Closed-form bounds for a 12-site piece of the square lattice in the Hubbard model

The sites, with one orbital each, lie on a square grid:

     1
 2   3   4   5   6
 7   8   9  10  11
    12

The 15 nearest-neighbour bonds are 2–3–4–5–6, 7–8–9–10–11, 1–3, 2–7, 3–8, 4–9, 5–10, 6–11 and 8–12. The Hamiltonian is H = −t Σ hᵢⱼ + U Σ nᵢ↑nᵢ↓, where hᵢⱼ = Σσ (c†ᵢσ cⱼσ + h.c.) hops along a bond. Here t = 1 and U = 1, so energies are in units of t.

We bracket E₀, the lowest energy of this finite lattice model with 12 electrons, from the bond graph and its spectrum. Working figures are rounded, while bounds come from interval arithmetic.

Bounds are rounded outwards (lower ones down, upper ones up), and working figures to the nearest. Gaps and percentages come from the printed bounds, and a percentage after “at least” is rounded down.

The graph is bipartite, with the six sites 1, 2, 4, 6, 8 and 10 on one sublattice and six on the other, so by Lieb's theorem the ground state has spin 0. Its adjacency matrix A has no zero eigenvalues, and the eigenvalues are ±x, where y = x² solves y⁶ − 15y⁵ + 69y⁴ − 114y³ + 74y² − 16y + 1 = 0. So x = 2.837, 2.109, 1.085, 1, 0.468 and 0.329. Dropping the repulsion gives E₀ ≥ −2Σx ≥ −15.657.

At half filling the repulsion equals 0.5Σ(nᵢ − 1)². Give each site all of its repulsion and half of each hop. Its d neighbours act as one orbital with hopping √d/2, so that star's lowest energy is 0.25 − √(0.0625 + d). With two of degree 1, four of degree 2, four of degree 3 and two of degree 4, E₀ ≥ −2×0.7808 − 4×1.1862 − 4×1.5000 − 2×1.7656 = −15.8376, which is below −2Σx.

Langer and Mattis's bound splits H − 3 by spin, into two copies of Tσ + 0.25Σsᵢ(nᵢσ − ½), where Tσ is one spin's hopping and sᵢ = 2nᵢ,−σ − 1 = ±1 is conserved. With s the diagonal matrix of those signs, each is at least −½tr√(A² + 0.0625 − 0.25(As + sA)). Changing sign on one sublattice reverses only the last term, so by concavity it can be dropped:
E₀ ≥ 3 − tr√(A² + 0.0625) ≈ 3 − 2(2.848 + 2.124 + 1.113 + 1.031 + 0.531 + 0.413) = −13.120, and the certified bound is E₀ ≥ −13.120.

Counting closed walks avoids the eigenvalues. From tr A² = 30, Jensen's inequality gives E₀ ≥ 3 − 12√(5/2 + 0.0625) ≥ −16.210. The graph has 15 bonds, 28 two-bond paths, 49 three-bond paths, 12 three-armed stars, four 4-cycles, 16 tailed 4-cycles and three 6-cycles, so tr A⁴ = 2×15 + 4×28 + 8×4 = 174 and tr A⁶ = 2×15 + 12×28 + 6×49 + 12×12 + 48×4 + 12×16 + 12×3 = 1224. The Gauss rule with these moments of y = x² has nodes at the roots of 33y² − 263y + 179, 0.7515 and 7.2182, with weights 8.7553 and 3.2447. It can only overestimate √(y + 0.0625), whose fourth derivative is negative, so E₀ ≥ −13.655, which recovers 83% of the 3.090 that Jensen lost.

From above, the free determinant has double occupancy 1/4 on each site, so E₀ ≤ 3 − 2Σx ≤ −12.656.

The free determinant Φ can also be mixed with Σ(nᵢ↑ − ½)(nᵢ↓ − ½)Φ. Φ's bond orders pᵢⱼ = (sign A)ᵢⱼ are 0.799 (1–3), 0.379 (2–3), 0.809 (2–7), 0.385 (3–4), 0.234 (3–8), 0.673 (4–5), 0.395 (4–9), 0.667 (5–6), 0.066 (5–10) and 0.515 (6–11) up to symmetry. Before rounding, they have Σp⁴ = 2.409 over all pairs and Σp³ = 3.189 over bonds. By Wick's theorem the new state has norm² v = (12 + 2×2.409)/16 = 1.051, and lies (15.656 + 2×3.189)/(4v) = 5.241 above Φ. This two-state mixture has about −12.656 + 2.6205 − √(2.6205² + v), and gives E₀ ≤ −12.849.

With the two-state mixture, −13.120 ≤ E₀ ≤ −12.849, a gap of 2.1% of that state's binding energy from separate sites. A Lanczos vector over 853,776 determinants reaches −12.906, so at least 21% of that gap is on the upper side. Redoing the closed-form constructions at other U gives:

U | E₀ ≥ | ≤ free determinant | ≤ two-state mixture | gap to the best of these
0.25 | −14.937 | −14.906 | −14.918 | 0.13%
0.5 | −14.278 | −14.156 | −14.205 | 0.51%
2 | −11.289 | −9.656 | −10.362 | 8.9%
3 | −9.890 | −6.656 | −8.076 | 22%
4 | −8.778 | −3.656 | −5.902 | 49%